Bounds on ground-state correlations in the t–J model on a two-dimensional net with 12-rings and four sites per cell at n = 1/2

Spin-½ electrons move on an infinite two-dimensional lattice with sites A, B, C and D in each cell, and the operators c are projected so that no site is doubly occupied. Each cell's bonds, with the far end's cell offset in brackets, are of four types:
  α: A–C
  β: B–D
  γ: C–D, B–C(1,1)
  δ: A–A(0,1)
Coordination numbers are 3 for A and C, and 2 for B and D.

  H = Σ_bonds [−t T_ij + J(S_i·S_j − (1/4) n_i n_j)],

with T_ij = Σ_σ (c†_iσ c_jσ + h.c.), n_i = n_i↑ + n_i↓ and S_i the spin at i. Here t = 1 and J = 0.4. There are n = 1/2 electrons per site, or 2 per cell, and e is the ground-state energy per site. What can be proved about ⟨n(B00) n(C11)⟩ and ⟨n(C00)⟩ and about other local means, in any ground state averaged over the translations and point symmetries of H? Sites are named by position, so B10 is site B of cell (1,0).

Bounds and proved ranges are rounded outwards (lower ends down, upper ends up). Percentages and ratios come from the printed numbers.

Averaging also over spin rotations changes none of the means bounded here. The state's expectation values (moments) have the given density, and obey four more kinds of constraint. Minimizing and maximizing a mean over all symmetric moments that do so is a semidefinite program, whose dual certifies the range.

Positivity: ⟨O†O⟩ ≥ 0 for every O on one bond, and for all linear combinations of the following. Operators are taken from windows: those of radius 0 to 2, counted in bonds, around the sites B00 A10 A11 C11 D11 hold 5, 10 and 18 sites. The largest supplies c_i. That of radius 1 supplies S_i; n_i; c†_i c_j; c_i c_j; ñ_i c_j; S_i c_j; S_i S_j. Here a pair i, j is a bond; ñ_i = n_i − 2/3. Adjoints and all spin components are included. Positivity is also imposed for all O on the sites A00 B00 C00 D00, A00 A01 C01 A02 and B00 A11 C11 D11. These involve 814 moments and give e ≥ −0.824.

Energy: a ground state lies below every trial state. Uncorrelated sites, filled at random, have energy −0.03125. A Fermi sea with one fixed spin direction on each site (a net spin of 0.25 per site) gives e ≤ −0.697. Separate strips holding 14/15 of the bonds, in matrix-product states of bond dimension 120, give e ≤ −0.720. So the moments' energy is held below −0.720.

Stationarity: ⟨[H, O]⟩ = 0 for every number-conserving O. A search among O of low degree gave 24 independent equations with no new moments. Examples follow. We write S_ij = ½ c†_i σ c_j + h.c. (σ being the Pauli matrices).
O = Σ_σ c†_iσ c_jσ − h.c., with i = C00, j = A00, gives after merging equivalent terms
  −2⟨n(A00)⟩ + 2⟨n(C00)⟩ − 2⟨T(A00,D00)⟩ + 2⟨T(C00,A01)⟩ + ⟨n(C00) T(A00,D00)⟩ − 0.2⟨n(D00) T(A00,C00)⟩ − 4⟨S(C00)·S(A00,D00)⟩ + 0.8⟨S(D00)·S(A00,C00)⟩ − ⟨n(A00) T(C00,A01)⟩ + 0.2⟨n(A01) T(A00,C00)⟩ + 4⟨S(A00)·S(C00,A01)⟩ − 0.8⟨S(A01)·S(A00,C00)⟩ = 0.
Without stationarity, the moments found at the lowest and highest ⟨n(B00) n(C11)⟩ make it −1.03 and 1.06.
O = Σ_σ c†_iσ c_jσ − h.c., with i = D11, j = C11, gives after merging equivalent terms
  2⟨n(B11)⟩ − 2⟨n(C11)⟩ + ⟨T(A11,D11)⟩ − ⟨T(B11,C11)⟩ + ⟨T(B00,D11)⟩ + 0.1⟨n(A11) T(C11,D11)⟩ − 0.5⟨n(C11) T(A11,D11)⟩ − 0.4⟨S(A11)·S(C11,D11)⟩ + 2⟨S(C11)·S(A11,D11)⟩ − 0.1⟨n(B11) T(C11,D11)⟩ + 0.5⟨n(D11) T(B11,C11)⟩ + 0.4⟨S(B11)·S(C11,D11)⟩ − 2⟨S(D11)·S(B11,C11)⟩ + 0.1⟨n(B00) T(C11,D11)⟩ − 0.5⟨n(C11) T(B00,D11)⟩ − 0.4⟨S(B00)·S(C11,D11)⟩ + 2⟨S(C11)·S(B00,D11)⟩ = 0.
Without stationarity, the moments found at the lowest and highest ⟨n(B00) n(C11)⟩ make it 0.71 and −0.31.

Stability: the state is a ground state of H − μN for some chemical potential μ, so ⟨O†[H − μN, O]⟩ ≥ 0. This is imposed for linear combinations of one-site operators from the window of radius 1. Since μ is unknown, they have to conserve N. For Hermitian O it is the sum rule ⟨[O, [H, O]]⟩ ≥ 0:
  O = n(B00) gives ⟨T(B00,D00)⟩ + ⟨T(B00,C11)⟩ ≥ 0;
  O = Sᶻ(B00) gives 0.25⟨T(B00,D00)⟩ − (4/15)⟨S(B00)·S(D00)⟩ + 0.25⟨T(B00,C11)⟩ − (4/15)⟨S(B00)·S(C11)⟩ ≥ 0.

The table has the proved ranges as constraints are added, and then as some are weakened again.
constraints | ⟨n(B00) n(C11)⟩ | ⟨n(C00)⟩ | seconds
single bonds and energy | 0.000 to 0.559 | 0.056 to 0.960 | 0.1
positivity and energy | 0.028 to 0.370 | 0.196 to 0.825 | 3
+ stationarity | 0.064 to 0.338 | 0.322 to 0.697 | 3
+ stability | 0.064 to 0.338 | 0.322 to 0.697 | 3
all four, with the mean-field ceiling −0.697 | 0.054 to 0.358 | 0.294 to 0.723 | 3
no energy ceiling | 0.000 to 0.620 | 0.000 to 0.996 | 3
no energy ceiling and no stability | 0.000 to 0.620 | 0.000 to 1.000 | 3
For ⟨n(B00) n(C11)⟩, stationarity narrows the range by 20%. With no ceiling it is 2.3 times as wide. For ⟨n(C00)⟩, stationarity narrows the range by 40%. With no ceiling it is 2.7 times as wide.

With all constraints, the proved ranges are these, beside uncertified values.
mean | bonds apart | proved range | best trial state | mean field
⟨n(C00)⟩ | 0 | 0.322 to 0.697 | 0.512 | 0.500
⟨n(B00)⟩ | 0 | 0.365 to 0.609 | 0.499 | 0.500
⟨n(A00)⟩ | 0 | 0.273 to 0.766 | 0.491 | 0.500
⟨T(B00,D00)⟩ | 1 | 0.174 to 0.967 | 0.734 | 0.704
⟨T(A00,C00)⟩ | 1 | −0.058 to 0.858 | 0.616 | 0.477
⟨T(B00,C11)⟩ | 1 | 0.229 to 0.705 | 0.485 | 0.545
⟨T(A00,A01)⟩ | 1 | 0.030 to 0.704 | 0.358 | 0.521
⟨S(A00)·S(C00)⟩ | 1 | −0.278 to 0.087 | −0.073 | 0.048
⟨S(B00)·S(D00)⟩ | 1 | −0.276 to 0.080 | −0.042 | 0.032
⟨S(B00)·S(C11)⟩ | 1 | −0.206 to 0.066 | −0.063 | 0.044
⟨S(A00)·S(A01)⟩ | 1 | −0.309 to 0.114 | −0.039 | 0.046
⟨n(B00) n(C11)⟩ | 1 | 0.064 to 0.338 | 0.206 | 0.176
⟨n(B00) n(D00)⟩ | 1 | 0.003 to 0.384 | 0.118 | 0.126
⟨n(A00) n(A01)⟩ | 1 | 0.005 to 0.588 | 0.199 | 0.182
⟨n(A00) n(C00)⟩ | 1 | 0.042 to 0.405 | 0.167 | 0.193
⟨n(B00) n(A11)⟩ | 2 | 0.091 to 0.383 | 0.236 | 0.250

The sign of the spin correlation is left open for ⟨S(A00)·S(C00)⟩, ⟨S(B00)·S(D00)⟩, ⟨S(B00)·S(C11)⟩ and ⟨S(A00)·S(A01)⟩. The ranges exclude none of the mean-field values. The energy itself is known to 15% of the 0.689 gained over the uncorrelated sites: −0.824 ≤ e ≤ −0.720.